Ground-state bootstrap of a double well coupled to a harmonic mode

On the whole of ℝ², with ħ = 1, H = ½(p_x² + p_y²) + V and
  V = 0.5(x² − 1)² + 2y² + x²y².
Bound the ground energy E₀ on both sides.

Bounds, including derived ones, are rounded outwards (lower ones down, upper ones up). Widths and growth factors come from the printed numbers, and keep two significant digits.

Expanded, V = 0.5x⁴ + x²y² − x² + 2y² + 0.5. The ground state is invariant under y → −y and x → −x. The partial derivatives of V are
  V_x = 2x³ + 2xy² − 2x
  V_y = 2x²y + 4y
Stationarity, ⟨[H, O]⟩ = 0, gives
  O = xp_x: ⟨p_x²⟩ = 2⟨x⁴⟩ + 2⟨x²y²⟩ − 2⟨x²⟩
  O = yp_y: ⟨p_y²⟩ = 2⟨x²y²⟩ + 4⟨y²⟩
So E₀ = ⟨ε⟩, with ε = 1.5x⁴ + 3x²y² − 2x² + 4y² + 0.5.

Every state has ⟨O†O⟩ ≥ 0, and the ground state also has ⟨O†[H, O]⟩ ≥ 0, as O cannot lower its energy. For O = ∂_x + W, with a polynomial W, these are ⟨P⟩ ≥ 0 and ⟨N⟩ ≥ 0, where
  P = xV_x + W² − W_x, N = ½V_xx − 2WV_x + 0.5|∇W|², and likewise in the other variables.

From below:
  O = ∂_x + 0.5x: P₁ = 2x⁴ + 2x²y² − 1.75x² − 0.5
  O = ∂_y + 2y: P₂ = 2x²y² + 8y² − 2
  ε − 0.5P₁ − 0.5P₂ = 0.5x⁴ + x²y² − 1.125x² + 1.75
This equals 1.1 + x²y² + vᵀGv, where the positive pivots of G's Gaussian elimination show that it is a sum of squares:
  v = (x², 1), G = [0.5, −0.5625; −0.5625, 0.65], pivots ≈ 0.50, 0.017
Hence E₀ ≥ 1.1.

From above:
  O = ∂_x + 2.7x: N₃ = −10.8x⁴ − 10.8x²y² + 13.8x² + y² + 2.645
  O = ∂_y + 2.6y: N₄ = −10.4x²y² + x² − 20.8y² + 5.38
  −ε − 0.15N₃ − 0.2N₄ = 0.12x⁴ + 0.7x²y² − 0.27x² + 0.01y² − 1.97275
This equals −2.14 + 0.01y² + 0.7x²y² + vᵀGv:
  v = (x², 1), G = [0.12, −0.135; −0.135, 0.16725], pivots ≈ 0.12, 0.015
Hence E₀ ≤ 2.14.

From below:
  O = ∂_x + 0.15x + 0.49x³ + 0.25xy²: P₅ = 0.2401x⁶ + 0.245x⁴y² + 0.0625x²y⁴ + 2.147x⁴ + 2.075x²y² − 3.4475x² − 0.25y² − 0.15
  O = ∂_x + 0.15x + 0.5x³ + 0.19xy²: N₆ = −2x⁶ − 2.76x⁴y² − 0.76x²y⁴ + 2.525x⁴ + 0.5172x²y² + 0.01805y⁴ + 3.825x² + 1.0285y² − 0.98875
  O = ∂_y + 2y + 0.35x²y: P₇ = 0.1225x⁴y² + 3.4x²y² − 0.35x² + 8y² − 2
  O = ∂_y + 2y + 0.32x²y + 0.06y³: N₈ = −1.28x⁴y² − 0.24x²y⁴ + 0.0512x⁴ − 10.2976x²y² − 0.4638y⁴ + 1.64x² − 15.64y² + 4
  ε − 0.611P₅ − 0.0734N₆ − 0.526P₇ − 0.0084N₈ = 0.0000989x⁶ − 0.000794x⁴y² + 0.0196125x²y⁴ + 0.00241792x⁴ − 0.00768764x²y² + 0.00257105y⁴ − 0.0040085x² + 0.0006341y² + 1.68262425
This equals 1.68 + Σ vᵀGv:
  v = (y², x², 1), G = [0.00257105, −0.00084382, 0.00031705; −0.00084382, 0.00247792, −0.00235425; 0.00031705, −0.00235425, 0.00262425], pivots ≈ 0.0026, 0.0022, 2.8×10⁻⁴
  v = (xy², x³, x), G = [0.0196125, −0.000397, −0.003; −0.000397, 0.0000989, −0.00003; −0.003, −0.00003, 0.0007], pivots ≈ 0.020, 9.1×10⁻⁵, 1.5×10⁻⁴
Hence E₀ ≥ 1.68.

Give weight 1 to x and y and weight 2 to each momentum. Both conditions, for all O up to a total weight, and stationarity, for products of two such O, form a semidefinite program in the moments. Its least and greatest ⟨H⟩ bound E₀, and its duals are checked exactly. The width between the bounds is relative to the zero-point energy, E₀ − min V ≈ 1.70.

constraints | free moments | lower | upper | width | seconds
⟨V⟩ with position moments only | 5 | 0 | none | — | 0.07
weight 2, without ⟨O†[H, O]⟩ ≥ 0 | 5 | 1.11 | none | — | 0.08
weight 2 (8 operators) | 5 | 1.11 | 2.11 | 0.59 | 0.1
weight 3 (16 operators) | 10 | 1.6867 | 1.80 | 0.067 | 0.2
weight 4 (30 operators) | 16 | 1.695728 | 1.6979 | 0.0013 | 0.3
weight 5 (50 operators) | 25 | 1.69579400 | 1.6957983 | 2.5×10⁻⁶ | 0.6
weight 6 (80 operators) | 35 | 1.69579442 | 1.69579444 | 1.2×10⁻⁸ | 2

Trial states give E₀ ≤ 1.7009 (Hartree product) and E₀ ≤ 1.69579443 (44 oscillator states a variable). The bootstrap's upper bound passes the first at weight 4.

With constraints left out at weight 4, each bound's distance from the opposite end of the best interval, [1.69579442, 1.69579443], grows by the factor in brackets:

restriction | lower | upper
no O above weight 2 mixes variables | 1.6877 (×120) | 1.732 (×17)
⟨O†O⟩ only without momenta | 1.57 (×1900) | 1.792 (×46)
⟨O†O⟩ only to weight 3 | 1.6919 (×59) | 1.753 (×27)
no O of weight 4 acts on x | 1.6872 (×130) | 1.80 (×49)
no O of weight 4 acts on y | 1.69510 (×10) | 1.737 (×20)

The same constraints bound other means. The further columns are uncertified.

mean of | certified at weight 4 | a loose optimum at weight 2, without ⟨O†[H, O]⟩ ≥ 0 | Hartree product state
x² | [0.5269, 0.5303] | 1.10 | 0.52
y² | [0.22478, 0.22497] | 0.25 | 0.22
x²y² | [0.10869, 0.10946] | 0 within 10⁻⁴ | 0.12
x⁴ | [0.6826, 0.6871] | 1.22 | 0.67
p_x² | [0.5287, 0.5326] | 0.23 | 0.53

O = x − 0.09x³ − 0.04xy² has zero mean, ⟨O[H, O]⟩ ≤ 0.3753 and ⟨O²⟩ ≥ 0.4068, so E₁ − E₀ ≤ 0.923 (diagonalization gives 0.915). The variance of x is at least 0.526, so the dipole sum rule makes its polarizability at least 4 × 0.526² ≥ 1.106. The harmonic approximation min V + ½Σω, with min V ≈ 0 and ω ≈ 2, 2.45, gives 2.225, which is provably too high.